Casimir bounds for Ni₅Cu₄ as a polyhedron of 10 triangles and 1 hexagon

Sites 1, 4, 8, 9 are Cu²⁺ (s = 1/2); sites 2, 3, 5, 6, 7 are Ni²⁺ (s = 1). H = Σ J Sᵢ·Sⱼ over 18 bonds (model values, cm⁻¹):
J = 60 on 2–8, 3–8, 5–9, 6–9
J = 40 on 1–2, 1–6, 1–7, 3–4, 4–5, 7–8, 7–9
J = 10 on 2–3, 4–8, 4–9, 5–6, 8–9
J = −8 on 2–7, 6–7
Bound E₀, the lowest of its 3888 energies, by splitting H into solvable pieces.

Bounds are rounded outwards (lower ones down, upper ones up). Gaps, the slack and its shares come from the printed numbers.

If H is a sum of pieces, E₀ is at least the sum of their lowest eigenvalues. S(A) sums the spins on the sites A, so S(A)² = Σ s(s+1) + 2Σ Sᵢ·Sⱼ. Two such spins of sizes a and b, coupled to c (written a ⊗ b → c), have S(A)·S(B) = [c(c+1) − a(a+1) − b(b+1)]/2. Images are under (2 6)(3 5)(8 9).

Minimizing each bond, E₀ ≥ −7×40×(1/2)×(1 + 1) − 2×10×1×(1 + 1) − 2×8×1×1 − 4×60×(1/2)×(1 + 1) − 3×10×(1/2)×(1/2 + 1) = −598.5. That would need S₈·S(2,3,4,7,9) = −3×1 − 2×0.75 = −4.5, below its minimum −2.5.

A star is a site with some of its neighbours. A linear program shares the couplings among stars:
  10 S₄·S(3,5,8,9) ≥ −10×(1/2)×(3 + 1) = −20
  5 S₈·S(2,3,7,9) ≥ −5×(1/2)×(7/2 + 1) = −11.25; likewise S₉·S(5,6,7,8)
  40 S₁·S(2,6,7) ≥ −40×(1/2)×(3 + 1) = −80
  5 S₃·S(2,4,8) ≥ −5×1×(2 + 1) = −15; likewise S₅·S(4,6,9)
  35 S₈·S(2,3,7) ≥ −35×(1/2)×(3 + 1) = −70; likewise S₉·S(5,6,7)
  5 S₂·S(3,8) ≥ −5×1×(3/2 + 1) = −12.5; likewise S₆·S(5,9)
  25 S₄·S(3,5) ≥ −25×(1/2)×(2 + 1) = −37.5
  15 S₈·S(2,3) ≥ −15×(1/2)×(2 + 1) = −22.5; likewise S₉·S(5,6)
  −8 S₂·S₇ ≥ −8×1×1 = −8; likewise S₆·S₇
Pairs in several pieces get their full J: 2×5 = 10 on 2–3, 8–9; 35 + 15 + 2×5 = 60 on 2–8, 3–8; 25 + 10 + 5 = 40 on 3–4; 35 + 5 = 40 on 7–8 (and pairs equivalent by symmetry). So E₀ ≥ −20 − 2×11.25 − 80 − 2×15 − 2×70 − 2×12.5 − 37.5 − 2×22.5 − 2×8 = −416. No weights do better: ⟨Sᵢ·Sⱼ⟩ = −0.5 on 1–2, 1–6, 7–8, 7–9; −1 on 1–7; −1.625 on 2–3, 5–6; 1 on 2–7, 6–7; −0.875 on 2–8, 6–9; −0.75 on 3–4, 4–5; −0.625 on 3–8, 5–9; −0.25 on 4–8, 4–9, 8–9 obeys all such inequalities at this energy. But it makes S(2,3,8)² = 4.75 + 2×(−1.625 − 0.875 − 0.625) = −1.5, below its minimum 0.75.

Adding triangles:
  5 S₈·S(2,3,7,9) ≥ −5×(1/2)×(7/2 + 1) = −11.25; likewise S₉·S(5,6,7,8)
  40 S₁·S(2,6,7) ≥ −40×(1/2)×(3 + 1) = −80
  10 S₈·S(2,3,4) ≥ −10×(1/2)×(5/2 + 1) = −17.5; likewise S₉·S(4,5,6)
  35 S₈·S(2,3,7) ≥ −35×(1/2)×(3 + 1) = −70; likewise S₉·S(5,6,7)
  5 S(2,3,8)² ≥ 5×(1/2)×(3/2) = 3.75; likewise S(5,6,9)²
  40 S₄·S(3,5) ≥ −40×(1/2)×(2 + 1) = −60
  −8 S₂·S₇ ≥ −8×1×1 = −8; likewise S₆·S₇
Pairs in several pieces get their full J: 35 + 2×10 + 5 = 60 on 2–8, 3–8; 35 + 5 = 40 on 7–8; 2×5 = 10 on 8–9 (and pairs equivalent by symmetry). Subtract the squares' s(s+1) terms, 10×0.75 + 20×2 = 47.5. So E₀ ≥ −2×11.25 − 80 − 2×17.5 − 2×70 + 2×3.75 − 60 − 2×8 − 47.5 = −393.5. Bicliques such as S(1,7)·S(2,6) gain nothing.

S(A)², S(B)² and S(A)·S(B) commute, so mixed pieces are solvable too, bonded or not:
  40 S₁·S(2,6,7) ≥ −40×(1/2)×(3 + 1) = −80
  40 S₈·S(2,3,7) + 3 S(2,3,7)² is least at 1/2 ⊗ 3 → 5/2: 40×(−2) + 3×12 = −44 [2 images]
  40 S₄·S(3,5) ≥ −40×(1/2)×(2 + 1) = −60
  20 S₈·S(2,3) + 2 S(2,3)² is least at 1/2 ⊗ 2 → 3/2: 20×(−1.5) + 2×6 = −18 [2 images]
  −14 S₂·S₇ ≥ −14×1×1 = −14; likewise S₆·S₇
  −6 S₃·S₇ ≥ −6×1×1 = −6; likewise S₅·S₇
  10 S₄·S₈ ≥ −10×(1/2)×(1/2 + 1) = −7.5; likewise S₄·S₉
  10 S₈·S₉ ≥ −10×(1/2)×(1/2 + 1) = −7.5
Pairs in several pieces get their full J: 6 + 4 = 10 on 2–3; 6 − 14 = −8 on 2–7; 40 + 20 = 60 on 2–8, 3–8; 6 − 6 = 0 on 3–7 (and pairs equivalent by symmetry). Subtract the squares' s(s+1) terms, 26×2 = 52. So E₀ ≥ −80 − 2×44 − 60 − 2×18 − 2×14 − 2×6 − 2×7.5 − 7.5 − 52 = −378.5.

Any state's mean energy bounds E₀ from above. A collinear state with 2, 3, 5, 6, 7 down frustrates 2–3, 4–8, 4–9, 5–6, 8–9 and gives −4×30 − 7×20 − 2×8 + 3×2.5 + 2×10 = −248.5. In a coupled state Sᵢ acts as gᵢS(A) (projection theorem), with g = 1 at first. Joining A to B adds the energy K times the product S(A)·S(B), where K = Σ J gᵢgⱼ over the bonds between them:
  Align S(2,6,7) to 3: g = 1/3, inner bonds −2×8×1 = −16.
  Align S(3,5) to 2: g = 1/2.
  Align S(8,9) to 1: g = 1/2, inner bonds 10×0.25 = 2.5.
  S(3,5) with S₄, 2 ⊗ 1/2 → 3/2: product (3.75 − 6 − 0.75)/2 = −1.5, K = 2×40×(1/2) = 40, energy −60; g scales by (6 − 1.5)/3.75 = 6/5 and −1/5.
  S₁ with S(2,6,7), 1/2 ⊗ 3 → 5/2: product (8.75 − 0.75 − 12)/2 = −2, K = 3×40×(1/3) = 40, energy −80; g scales by (0.75 − 2)/8.75 = −1/7 and 8/7.
  S(1,2,6,7) with S(3,4,5), 5/2 ⊗ 3/2 → 4: product (20 − 8.75 − 3.75)/2 = 3.75, K = 2×10×(8/21)×(3/5) = 32/7, energy 120/7; g scales by (8.75 + 3.75)/20 = 5/8 and 3/8.
  S(1…7) with S(8,9), 4 ⊗ 1 → 3: product (12 − 20 − 2)/2 = −5, K = 2×60×(5/21)×(1/2) + 2×60×(9/40)×(1/2) + 2×10×(−3/40)×(1/2) + 2×40×(5/21)×(1/2) = 3071/84, energy −15355/84.
So E₀ ≤ −16 + 2.5 − 60 − 80 + 120/7 − 15355/84 = −26809/84, with S = 3.

method | certified E₀ | relative gap to −340.34
18 bonds | ≥ −598.50 | 76%
+ 123 stars | ≥ −416.00 | 22%
+ 10 triangles | ≥ −393.50 | 16%
+ 12 bicliques | ≥ −393.50 | 16%
13 pieces as above | ≥ −378.50 | 11%
best mixed pieces found (0.3 s) | ≥ −349.18 | 2.6%
SDP, ⟨O†O⟩ ≥ 0 for O linear in the spins (21 moments, <0.1 s) | ≥ −606.37 | 78%
SDP, O quadratic (297 moments, 0.2 s) | ≥ −342.05 | 0.50%
collinear | ≤ −248.50 | 27%
coupled | ≤ −319.15 | 6.2%
diagonalization (blocks ≤ 200, <0.1 s) | −340.35 to −340.34 | 0

Uncertified ⟨Sᵢ·Sⱼ⟩, averaged over images, in the ground state (coupled state in brackets): −0.657 (−0.667) on 1–2, −0.656 (−0.667) on 1–7, 0.872 (0.857) on 2–3, 0.974 (1.000) on 2–7, −0.705 (−0.595) on 2–8, −0.735 (−0.750) on 3–4, −0.673 (−0.563) on 3–8, 0.174 (0.188) on 4–8, −0.553 (−0.595) on 7–8, 0.157 (0.250) on 8–9. The last split's slack, −340.34 + 378.5 = 38.16, divides among its pieces by how far their means in that state (from unrounded correlations) exceed their minima:
piece | mean | minimum | share with images
10 S₄·S₈ | 1.74 | −7.5 | 48%
10 S₈·S₉ | 1.6 | −7.5 | 24%
20 S₈·S(2,3) + 2 S(2,3)² | −16.1 | −18 | 10%
40 S₈·S(2,3,7) + 3 S(2,3,7)² | −43.01 | −44 | 5%
−6 S₃·S₇ | −5.16 | −6 | 4%
40 S₄·S(3,5) | −58.8 | −60 | 3%
40 S₁·S(2,6,7) | −78.9 | −80 | 3%
−14 S₂·S₇ | −13.63 | −14 | 2%
Rounding makes the shares total 99%.

Diagonalization finds S = 3 for the ground state. It puts other total spins, led by 2, above −323.00, so at least 17.34 cm⁻¹ higher.